The magnetization curve of the spin-½ Heisenberg comb

Each cell n ∈ ℤ has spins aₙ and bₙ of length ½ (ħ = 1), and

H = H₀ − h Sᶻ_total, with H₀ = Σₙ [aₙ·aₙ₊₁ + aₙ·bₙ].

Bound M, the ground state's Sᶻ per cell, for h ≥ 0.

Bounds on energies, M and h are rounded outwards (lower ones down, upper ones up). Widths come from the printed bounds.

Let e(h) be the ground-state energy per cell. At h = 0.5, the translates of

K = 0.6 a₁·a₂ + 0.4 a₂·a₃ + 0.3 a₁·b₁ + 0.7 a₂·b₂ − 0.2 aᶻ₁ − 0.3 aᶻ₂ − 0.2 bᶻ₁ − 0.3 bᶻ₂

add up to H. The lowest sectors of K begin at −0.450 for total Sᶻ = −3/2 (5 states), −0.877 for −½ (10), −0.941 for ½ (10) and −0.897 for 3/2 (5). So e(0.5) ≥ −0.941.

Below, L ≤ e comes in the same way from clusters of up to nine spins, with the best added operator that cancels between translates. These are separate certificates, which are not printed, and L(0.5) = −0.8746 improves on the bound from K. A matrix-product state with ⟨H₀⟩ ≤ ε and magnetization m (both rounded safely) gives e ≤ U = ε − hm, rounded up. Reversing all spins shows that M ≥ 0 for h > 0. A ground state at h is a trial state at h′, so (h′ − h)M ≤ U(h) − L(h′), and the best h′ on each side gives the last column. A cluster certificate proves M = 1 for h > 2.619.

h | ε | m | U | L | proved M
0 | −0.8594 | 0 | −0.8594 | −0.8619 | within ±0.010
0.25 | −0.8594 | 0 | −0.8594 | −0.8619 | 0 to 0.061
0.5 | −0.7857 | 0.1633 | −0.8673 | −0.8746 | 0.02 to 0.34
0.75 | −0.6566 | 0.3752 | −0.938 | −0.952 | 0.25 to 0.51
1 | −0.5681 | 0.4781 | −1.0462 | −1.065 | 0.37 to 0.59
1.25 | −0.5021 | 0.5371 | −1.1734 | −1.194 | 0.44 to 0.64
1.5 | −0.4348 | 0.5861 | −1.3139 | −1.341 | 0.49 to 0.67
1.75 | −0.3556 | 0.6348 | −1.4665 | −1.491 | 0.54 to 0.72
2 | −0.2548 | 0.6885 | −1.6318 | −1.648 | 0.58 to 0.78
2.25 | −0.1149 | 0.7542 | −1.8118 | −1.826 | 0.65 to 0.85
2.5 | 0.1238 | 0.8541 | −2.0114 | −2.024 | 0.74 to 0.96
2.75 | 0.5 | 1 | −2.25 | −2.25 | 1

The trial energy −0.8594 exceeds L(0.25) by at most 0.0025, so M ≤ 0.0025/(0.25 − h) below 0.25. For 0 < h ≤ 0.1875, this keeps M within 0 to 0.040. The trial state at h = 0 has, averaged over n, ⟨aₙ·aₙ₊₁⟩ = −0.222 and ⟨aₙ·bₙ⟩ = −0.637.

At h = 0.25, the rows 0 and 0.5 give (−0.8619 + 0.8594)/0.25 ≤ M ≤ (−0.8594 + 0.8746)/0.25. That interval depends on the cluster (a run of sites in the order a₁, b₁, a₂, …) as follows. The row a₁…a₃ beats the −0.941 of K on the same cluster, because K has only simple weights and no other added operator.

best of up to three clusters of each length, by the sum of both L | L(0) | L(0.5) | M(0.25) | width, as a part of saturation | time
a₁b₁a₂ | −1.00001 | −1.113 | 0 to 1 | 100% | 0.03 s
a₁…b₂ | −1.00001 | −1.06 | 0 to 0.81 | 81% | 0.04 s
a₁…a₃ | −0.884 | −0.898 | 0 to 0.16 | 16% | 0.06 s
b₁…a₄ | −0.872 | −0.886 | 0 to 0.11 | 11% | 0.09 s
a₁…a₄ | −0.8668 | −0.883 | 0 to 0.095 | 9.5% | 0.2 s
a₁…b₄ | −0.8668 | −0.883 | 0 to 0.095 | 9.5% | 0.3 s
first table (up to 9 spins) | −0.8619 | −0.8746 | 0 to 0.061 | 6.1% | 6 s

The rounded table can't prove an exactly flat plateau, but it limits how wide one can be. A state of magnetization M has ⟨H₀⟩ ≥ L + hM for every row of the first table. To be a ground state it must lie at or below every trial energy, which is possible only between the fields listed here for chosen values of M.

M | ⟨H₀⟩ ≥ | lowest h | highest h
0 | −0.8619 | 0 | (−0.7857 + 0.8619)/0.1633 ≤ 0.47
1/2 | −0.565 | (−0.565 + 0.6566)/(0.5 − 0.3752) ≥ 0.73 | (−0.4348 + 0.565)/(0.5861 − 0.5) ≤ 1.52